A Delsarte–Yudin test of the axes through an eigenspace embedding of the Taylor graph of Conway's group Co3 as a ground state of 1/(r² + 1)² on ℝP²²

N = 276 undirected axes in ℝ²³ act as classical particles. Two at an angle θ have the distance r = sin θ. The energy E sums 1/(r² + 1)² over all 37950 pairs, and E₀ is its minimum. The candidate is the axes through the vertices of the Taylor graph of Conway's group Co3, which is distance-regular with intersection array {275, 112, 1; 1, 112, 275}, projected on the eigenspace 55 of its adjacency matrix and normalized.

Bounds are rounded outwards (lower ones down, upper ones up).

A vertex has 275, 275, 1 others at graph distances 1, 2, 3. The eigenvalue equation for the inner products t_i at distance i reads 275t₁ = 55, 1 + 162t₁ + 112t₂ = 55t₁, 112t₁ + 162t₂ + t₃ = 55t₂, so they are 1/5, −1/5, −1. Their squares sum to 24 over all vertices, which confirms the dimension 552/24 = 23. Opposite points share an axis, so the counts at ± each inner product are added and halved.

With t = cos²θ, a pair has f(t) = 1/(2 − t)². The zonal polynomials of ℝP²² are P₁ = (23t − 1)/22, P₂ = (225t² − 50t + 1)/176, P₃ = (8091t³ − 3915t² + 405t − 5)/4576, … Decimals are calculated from unrounded values, and then rounded.
t | partners n | f | P₁ | P₂ | P₃
1/25 | 275 | 625/2401 | −1/275 | −1/275 | 2663/2234375
So E/N = ½ Σ n f = 171875/4802. The candidate's structure factors S_k = 1 + Σ n P_k are S₁ = 0, S₂ = 0, S₃ = 10788/8125, so it's a 2-design. Any configuration's S_k are sums of squares, and for h = Σ c_k P_k,
2E/N = 276c₀ − h(1) + Σ n (f − h) + Σ_(k≥1) c_k S_k.
A bound needs h ≤ f and c₁, c₂, … ≥ 0.

Equality needs h to touch f at the candidate's value of t, tangentially. That takes degree 1, which the design's strength covers. At t = 1/25, f = 625/2401 and f′ = 31250/117649, so the tangent is h = 0.261232103 + 0.254071895 P₁. The slack f − h = (625/117649)(t − 1/25)²(149 − 50t)/(2 − t)² is nonnegative on [0, 1).

Hence E₀/N ≥ (276c₀ − h(1))/2 ≈ (276 × 0.261232103 − 60625/117649)/2. Both slack sums vanish exactly on the candidate, so it is a ground state, and 35.792378 ≤ E₀/N ≤ 35.792379. Newton's products have no negative coefficient on P₁, P₂, …, so the proof works for every f with nonnegative derivatives: the candidate is universally optimal in Cohn and Kumar's sense.